Seven protons and eight neutrons in the 0g9/2 shell with a delta force: bounds on the lowest I = 1/2, T = 1/2 level

Seven protons and eight neutrons occupy one j = 9/2 orbit, a finite basis of 20 states, as in the simplest model of ⁹⁵Ag on a ⁸⁰Zr core. In MeV,
H = −2 n₀ − 1.55 n₁ − 0.48 n₂ − 0.67 n₃ − 0.25 n₄ − 0.55 n₅ − 0.15 n₆ − 0.6 n₇ − 0.08 n₈ − 1.09 n₉,
where n_J counts the pairs of angular momentum J = 0, …, 9 (isospin 1 for even J, 0 for odd). The pair energies are those of an attractive contact force whose spin-triplet strength is 1.5 times its singlet strength, scaled and rounded. Bound E, the lowest of the five levels with total spin I = 1/2 and isospin T = 1/2.

Bounds are rounded outwards (lower ones down, upper ones up), and the certificate's collected terms down. Gaps and percentages come from the printed numbers.

⟨H⟩ depends only on the mean n_J ≥ 0, so minimizing it under any conditions that every state obeys bounds E from below. There are 15·14/2 = 105 pairs, so E ≥ 105·(−2) = −210. Written as a sum over pairs, T² fixes Y = n₀ + n₂ + n₄ + n₆ + n₈ at T(T + 1)/2 + 3·15·13/8 = 147/2. Likewise I² fixes X = 2 n₁ + 6 n₂ + 12 n₃ + 20 n₄ + 30 n₅ + 42 n₆ + 56 n₇ + 72 n₈ + 90 n₉ at I(I + 1) + 15·13·j(j + 1) = 3/4 + 19305/4 = 4827. These sum rules give −128.215, at n₀ = 275/6, n₈ = 83/3 and n₉ = 63/2.

The square of the rank-k multipole operator (k = 2, …, 9) can't be negative. Recoupled into pairs, it is G_k = 15 + 2 Σ R_k(J) n_J ≥ 0, with R_k(J) = −10(−1)^J{9/2 9/2 J; 9/2 9/2 k} (a 6j symbol). The isovector one (k ≥ 1) is G′_k = 45 + 2 (Σ_(J even) − 3 Σ_(J odd)) R_k(J) n_J ≥ 0. The five holes form pairs too. In a channel of w = 2J + 1 (singlet) or 3(2J + 1) (triplet) states, reordering the operators counts h_J = n_J + w(1 − 2·15/20) ≥ 0 of them, so n₀ ≥ 3/2, n₁ ≥ 3/2, n₂ ≥ 15/2, n₃ ≥ 7/2, n₄ ≥ 27/2, n₅ ≥ 11/2, n₆ ≥ 39/2, n₇ ≥ 15/2, n₈ ≥ 51/2 and n₉ ≥ 19/2. The SO(5) quasi-spin Casimir gives n₀ = [(15 − v)(11 − v)/4 + t(t + 1) − 3/4]/10 at seniority v and reduced isospin t. State counting allows (v, t) = (3, 1/2) and (5, 1/2), with n₀ = 12/5 and 3/2, so n₀ ≤ 12/5.

Of these 28 inequalities the minimum violates 17. Each step imposes the violated one that raises the bound most. Only the closest runners-up are named, and bounds come from the unrounded minima.
1. Imposing n₀ ≤ 12/5 gives E ≥ −63.776, at n₀ = 12/5, n₂ ≈ 47.382, n₈ ≈ 23.718 and n₉ = 63/2. In its place, G₅ (which was −87) would give −79.797, G′₉ (which was −47) would give −84.814 and G₇ (which was −78) would give −90.553.
2. Imposing n₇ ≥ 15/2 gives E ≥ −58.556, at n₀ = 12/5, n₂ ≈ 43.52, n₇ = 15/2, n₈ ≈ 27.58 and n₉ = 24. In its place, n₅ ≥ 11/2 would give −58.806, n₃ ≥ 7/2 would give −60.652 and G′₉ (which was −12) would give −61.069.
3. Imposing n₅ ≥ 11/2 gives E ≥ −53.586, at n₀ = 12/5, n₂ ≈ 38.52, n₅ = 11/2, n₇ = 15/2, n₈ ≈ 32.58 and n₉ = 37/2. In its place, G₃ (which was −37) would give −55.179.
4. G₃ = 15 − (6006 n₀ + 4550 n₁ + 2093 n₂ − 555 n₃ − 2429 n₄ − 2709 n₅ − 1120 n₆ + 1568 n₇ + 2940 n₈ − 1764 n₉)/3003 is −36.6 there. Imposing G₃ ≥ 0 gives E ≥ −50.239, at n₀ = 12/5, n₂ ≈ 24.91, n₅ = 11/2, n₆ = 449/15, n₇ = 15/2, n₈ = 894/55 and n₉ = 37/2. In its place, n₃ ≥ 7/2 would give −50.461.
5. Imposing n₃ ≥ 7/2 gives E ≥ −46.879, at n₀ = 12/5, n₂ ≈ 19.82, n₃ = 7/2, n₅ = 11/2, n₆ ≈ 32.04, n₇ = 15/2, n₈ ≈ 19.24 and n₉ = 15. In its place, G′₁ (which was −82) would give −48.518.
6. G′₁ = 45 − (198 n₀ − 570 n₁ + 174 n₂ − 450 n₃ + 118 n₄ − 234 n₅ + 30 n₆ + 78 n₇ − 90 n₈ + 486 n₉)/99 is −37.5 there. Imposing G′₁ ≥ 0 gives E ≥ −46.089, at n₀ = 12/5, n₁ ≈ 2.64, n₂ ≈ 13.88, n₃ = 7/2, n₅ = 11/2, n₆ ≈ 37.38, n₇ = 15/2, n₈ ≈ 19.85 and n₉ ≈ 12.36. In its place, G₉ (which was −9.6) would give −46.172.
7. Imposing n₄ ≥ 27/2 gives E ≥ −46.060, at n₀ = 12/5, n₁ ≈ 2.636, n₂ ≈ 11.093, n₃ = 7/2, n₄ = 27/2, n₅ = 11/2, n₆ ≈ 20.105, n₇ = 15/2, n₈ ≈ 26.402 and n₉ ≈ 12.364. In its place, G₆ (which was −24) would give −46.064.
Now all 28 hold. For a certificate, subtract the conditions with rounded multipliers, collect terms, and give all 105 pairs the lowest coefficient:
H ≥ H − 1.3622 (12/5 − n₀) − 0.69488 h₇ − 0.6939 h₅ − 0.091371 G₃ − 0.69423 h₃ − 0.02108 G′₁ − 0.0020952 h₄ − 1.1313 (Y − 147/2) − 0.0055994 (X − 4827)
≥ 116.076549 − 1.544198 n₀ − 1.544128 n₁ − 1.544164 n₂ − 1.544128 n₃ − 1.544164 n₄ − 1.544134 n₅ − 1.544165 n₆ − 1.544130 n₇ − 1.544167 n₈ − 1.544135 n₉
≥ 116.076549 − 105·1.544198 ≥ −46.065. The unrounded certificate, which isn't printed, proves the stronger −46.060.
Leaving out one group at a time, the linear program falls to −48.007 without seniority, to −47.305 without the hole pairs, to −46.144 without the G′_k and to −46.128 without the odd-rank G_k, and can spare the even-rank G_k.

Trial states in this sector bound E from above. One of greatest G₂, with n_J ≈ 1.90, 1.99, 9.14, 3.96, 15.01, 6.54, 21.42, 7.65, 26.03, 11.35, gives E ≤ −43.544. The best I = 1/2, T = 1/2 vector in 356 determinants (0.2 s), with n_J ≈ 2.19, 1.92, 8.58, 3.86, 15.47, 6.90, 20.83, 7.70, 26.42, 11.11, gives E ≤ −43.699. The best vector's excess of 2.366 MeV over −46.065 comes from the certificate's terms (multiplier times value in the unrounded state), led by 0.6939·1.40 for h₅ (41%), 0.091371·5.60 for G₃ (22%), 1.3622·0.212 for (12/5 − n₀) (12%), 0.69423·0.364 for h₃ (11%) and 0.02108·9.15 for G′₁ (8%).

For O of the form a†a†a† (T1) or a†a†a (T2), the three-body terms of O†O + OO† ≥ 0 cancel, which leaves 49 matrix conditions on the n_J, of size ≤ 10. Step 7 violates ten, above all T2 at rank 11/2 and isospin 1/2. That one implies −34 n₀ + 68 n₁ − 39 n₂ + 132 n₃ − 13 n₄ + 55 n₅ − 3 n₆ + 18 n₇ + 13 n₈ − 57 n₉ ≥ 0, where step 7 has −33, and this cut alone gives −46.017. With all 49, a minimum (uncertified) has n_J ≈ 2.40, 2.98, 9.66, 3.51, 14.75, 5.56, 19.92, 7.50, 26.77, 11.95.
conditions | E ≥ | gap | time
sum rules | −128.215 | 5279% | <1 ms
linear program | −46.060 | 147% | 3 ms
+ T1 | −46.060 | 147% | 20 ms
+ T2 | −45.811 | 132% | 70 ms
Gaps to the upper bound are shares of the 1.601 MeV of binding below −42.098, the mean energy of all T = 1/2 states. So −45.811 ≤ E ≤ −43.699 MeV, with the lower bound from the T2 row, whose own certificate isn't printed.

Nearby spins have these numbers of levels, two lower bounds and upper bound.
I | levels | linear program | + T1, T2 | E ≤
1/2 | 5 | −46.060 | −45.811 | −43.699
3/2 | 9 | −46.452 | −46.228 | −44.522
5/2 | 14 | −46.424 | −46.203 | −44.813
7/2 | 17 | −46.385 | −46.161 | −45.246
9/2 | 19 | −47.424 | −46.782 | −45.847
11/2 | 20 | −46.273 | −46.027 | −44.758
13/2 | 21 | −46.200 | −45.937 | −44.792
15/2 | 19 | −46.116 | −45.831 | −44.160
The lowest T = 1/2 level lies at or below −45.847. Run on all 19 possible spins, listed or not, the linear program leaves I ≤ 17/2 for it, the least bound among the rest being −45.797 at I = 21/2. Adding T1 and T2 leaves 3/2 ≤ I ≤ 13/2, the least bound among the rest being −45.831 at I = 15/2.